Do the charges −1, −1 and 3/2 bind at masses 1, 0.8 and 1/4?

In the 3D continuum (ħ = 1), three particles with masses 1, 0.8 and 1/4 and charges −1, −1 and 3/2 have
H = p₁²/2 + 5p₂²/8 + 2p₃² + 1/r₁₂ − 3/(2r₁₃) − 3/(2r₂₃).
E is the bottom of the spectrum at zero total momentum.

Final and intermediate bounds are rounded outwards (lower ones down, upper ones up), with their coefficients rounded in the safe direction. Percentages come from the printed numbers.

1. The threshold. The atom 13 has reduced mass 0.2 and energy −0.225 and the atom 23 has reduced mass 4/21 and energy −3/14, so binding means E < −0.225. Far away, particle 2 feels −1/(2r), which guarantees some binding but not how much.

2. One exponential. Any state's mean energy bounds E from above. Put r₁₂ = x + y, r₁₃ = x + z, r₂₃ = y + z, with volume r₁₂r₁₃r₂₃ dx dy dz. For the weight exp(−αx − βy − γz), let Π = αβγ. In units of 1/Π³, the overlap (the integral of 1) is 2(α + β + γ)(αβ + αγ + βγ) − 4Π, and the integral of 1/r₁₂ is 2α²β² + (α + β + γ)Π. By parts, ψ = e^(−F) has ⟨p²⟩ = ⟨∇²F⟩/2. Between two exponentials with exponents a, b and a′, b′ at a particle, its p² gives (a + b)(a′ + b′) − (ab′ + a′b)(1 − cos θ), with θ the angle there, and the integral of 1 − cos θ₁ is 4α²(β + γ). Take ψ = exp(−r₁₂/2 − 5r₁₃/2 − 2r₂₃).
ψ² has (α, β, γ) = (6, 5, 9), Π = 270 and overlap 2·20·129 − 4·270 = 4080. 1/r₁₂ gives 2·30² + 5400 = 7200, 1/r₁₃ gives 2·54² + 5400 = 11232 and 1/r₂₃ gives 2·45² + 5400 = 9450.
Then p₁² gives (1/2)·7200 + (5/2)·11232 = 31680, p₂² gives (1/2)·7200 + 2·9450 = 22500 and p₃² gives (5/2)·11232 + 2·9450 = 46980. The kinetic energy is (1/2)·31680 + (5/8)·22500 + 2·46980 = 247725/2 and the net attraction is −7200 + (3/2)·11232 + (3/2)·9450 = 23823.
Multiplying the exponents by λ gives ⟨H⟩ ≤ 30.3585λ² − 5.83897λ. At λ ≈ 0.09617, E ≤ −5.83897²/(4·30.3585) ≤ −0.28075. That is 24.8% below −0.225.

3. Two exponentials. Take ψ = φ + 0.8χ, with φ = exp(−r₁₂ − 6r₁₃ − 2r₂₃) and χ = exp(−r₁₂ − 2r₁₃ − 6r₂₃).
φ² has (α, β, γ) = (14, 6, 16), Π = 1344 and overlap 2·36·404 − 4·1344 = 23712. 1/r₁₂ gives 2·84² + 48384 = 62496, 1/r₁₃ gives 2·224² + 48384 = 148736 and 1/r₂₃ gives 2·96² + 48384 = 66816.
Then p₁² gives 62496 + 6·148736 = 954912, p₂² gives 62496 + 2·66816 = 196128 and p₃² gives 6·148736 + 2·66816 = 1026048. The kinetic energy is (1/2)·954912 + (5/8)·196128 + 2·1026048 = 2652132 and the net attraction is −62496 + (3/2)·148736 + (3/2)·66816 = 260832.
φχ has (α, β, γ) = (10, 10, 16), Π = 1600 and overlap 2·36·420 − 4·1600 = 23840. 1/r₁₂ gives 2·100² + 57600 = 77600, 1/r₁₃ gives 2·160² + 57600 = 108800 and 1/r₂₃ gives 2·160² + 57600 = 108800. The three 1 − cos θ give 10400, 10400 and 20480.
Then p₁² gives 21·23840 − 8·10400 = 417440, p₂² gives 21·23840 − 8·10400 = 417440 and p₃² gives 64·23840 − 40·20480 = 706560. The kinetic energy is (1/2)·417440 + (5/8)·417440 + 2·706560 = 1882740 and the net attraction is −77600 + (3/2)·108800 + (3/2)·108800 = 248800.
χ² has (α, β, γ) = (6, 14, 16), Π = 1344 and overlap 2·36·404 − 4·1344 = 23712. 1/r₁₂ gives 2·84² + 48384 = 62496, 1/r₁₃ gives 2·96² + 48384 = 66816 and 1/r₂₃ gives 2·224² + 48384 = 148736.
Then p₁² gives 62496 + 2·66816 = 196128, p₂² gives 62496 + 6·148736 = 954912 and p₃² gives 2·66816 + 6·148736 = 1026048. The kinetic energy is (1/2)·196128 + (5/8)·954912 + 2·1026048 = 2746980 and the net attraction is −62496 + (3/2)·66816 + (3/2)·148736 = 260832.
Relative to φ², the other two have the weights 1.6·(21/25)³ = 0.9483264 and 0.64·1³ = 0.64. The sums are about 61495.8 for the norm, 6195650 for the kinetic energy and 663708 for the attraction.
Multiplying the exponents by λ gives ⟨H⟩ ≤ 100.750λ² − 10.7927λ. At λ ≈ 0.05356, E ≤ −10.7927²/(4·100.750) ≤ −0.28903.

Result: E ≤ −0.28903. The system is bound by at least 0.28903 − 0.225 = 0.06403, or about 28.5% of the atom's binding energy. A large basis gives −0.30000 (uncertified), so the proof finds about 85% of the binding.
Step 3's state has ⟨1/r₁₂⟩ ≤ 0.154, ⟨1/r₁₃⟩ ≈ 0.257 and ⟨1/r₂₃⟩ ≈ 0.231. So it stays below −0.225 while the coefficient of 1/r₁₂ is under 1 + 0.06403/0.154 ≥ 1.41.

Second case. Three particles with masses 1, 0.8 and 1/4 and charges −1, −0.95 and 3/2 have
H = p₁²/2 + 5p₂²/8 + 2p₃² + 0.95/r₁₂ − 3/(2r₁₃) − 1.425/r₂₃.

1. The threshold. The atom 13 has reduced mass 0.2 and energy −0.225 and the atom 23 has reduced mass 4/21 and energy −1083/5600, so binding means E < −0.225. Far away, particle 2 feels −0.475/r, which guarantees some binding but not how much.

2. One exponential. Take ψ = exp(−r₁₂/2 − 3r₁₃ − 2r₂₃).
ψ² has (α, β, γ) = (7, 5, 10), Π = 350 and overlap 2·22·155 − 4·350 = 5420. 1/r₁₂ gives 2·35² + 7700 = 10150, 1/r₁₃ gives 2·70² + 7700 = 17500 and 1/r₂₃ gives 2·50² + 7700 = 12700.
Then p₁² gives (1/2)·10150 + 3·17500 = 57575, p₂² gives (1/2)·10150 + 2·12700 = 30475 and p₃² gives 3·17500 + 2·12700 = 77900. The kinetic energy is (1/2)·57575 + (5/8)·30475 + 2·77900 = 1629075/8 and the net attraction is −0.95·10150 + (3/2)·17500 + 1.425·12700 = 34705.
Multiplying the exponents by λ gives ⟨H⟩ ≤ 37.5710λ² − 6.40313λ. At λ ≈ 0.08521, E ≤ −6.40313²/(4·37.5710) ≤ −0.27281. That is 21.2% below −0.225.

3. Two exponentials. Take ψ = φ + 2χ/3, with φ = exp(−r₁₂ − 6r₁₃ − 2r₂₃) and χ = exp(−r₁₂ − 2r₁₃ − 6r₂₃).
φ² has (α, β, γ) = (14, 6, 16), Π = 1344 and overlap 2·36·404 − 4·1344 = 23712. 1/r₁₂ gives 2·84² + 48384 = 62496, 1/r₁₃ gives 2·224² + 48384 = 148736 and 1/r₂₃ gives 2·96² + 48384 = 66816.
Then p₁² gives 62496 + 6·148736 = 954912, p₂² gives 62496 + 2·66816 = 196128 and p₃² gives 6·148736 + 2·66816 = 1026048. The kinetic energy is (1/2)·954912 + (5/8)·196128 + 2·1026048 = 2652132 and the net attraction is −0.95·62496 + (3/2)·148736 + 1.425·66816 = 258945.6.
φχ has (α, β, γ) = (10, 10, 16), Π = 1600 and overlap 2·36·420 − 4·1600 = 23840. 1/r₁₂ gives 2·100² + 57600 = 77600, 1/r₁₃ gives 2·160² + 57600 = 108800 and 1/r₂₃ gives 2·160² + 57600 = 108800. The three 1 − cos θ give 10400, 10400 and 20480.
Then p₁² gives 21·23840 − 8·10400 = 417440, p₂² gives 21·23840 − 8·10400 = 417440 and p₃² gives 64·23840 − 40·20480 = 706560. The kinetic energy is (1/2)·417440 + (5/8)·417440 + 2·706560 = 1882740 and the net attraction is −0.95·77600 + (3/2)·108800 + 1.425·108800 = 244520.
χ² has (α, β, γ) = (6, 14, 16), Π = 1344 and overlap 2·36·404 − 4·1344 = 23712. 1/r₁₂ gives 2·84² + 48384 = 62496, 1/r₁₃ gives 2·96² + 48384 = 66816 and 1/r₂₃ gives 2·224² + 48384 = 148736.
Then p₁² gives 62496 + 2·66816 = 196128, p₂² gives 62496 + 6·148736 = 954912 and p₃² gives 2·66816 + 6·148736 = 1026048. The kinetic energy is (1/2)·196128 + (5/8)·954912 + 2·1026048 = 2746980 and the net attraction is −0.95·62496 + (3/2)·66816 + 1.425·148736 = 252801.6.
Relative to φ², the other two have the weights (4/3)·(21/25)³ = 0.790272 and (4/9)·1³ = 4/9. The sums are about 53090.8 for the norm, 5360890 for the kinetic energy and 564539 for the attraction.
Multiplying the exponents by λ gives ⟨H⟩ ≤ 100.976λ² − 10.6334λ. At λ ≈ 0.05265, E ≤ −10.6334²/(4·100.976) ≤ −0.27994.

Result: E ≤ −0.27994. The system is bound by at least 0.27994 − 0.225 = 0.05494, or about 24.4% of the atom's binding energy. A large basis gives −0.29024 (uncertified), so the proof finds about 84% of the binding.
Step 3's state has ⟨1/r₁₂⟩ ≤ 0.151, ⟨1/r₁₃⟩ ≈ 0.262 and ⟨1/r₂₃⟩ ≈ 0.217. So it stays below −0.225 while the coefficient of 1/r₁₂ is under 0.95 + 0.05494/0.151 ≥ 1.31.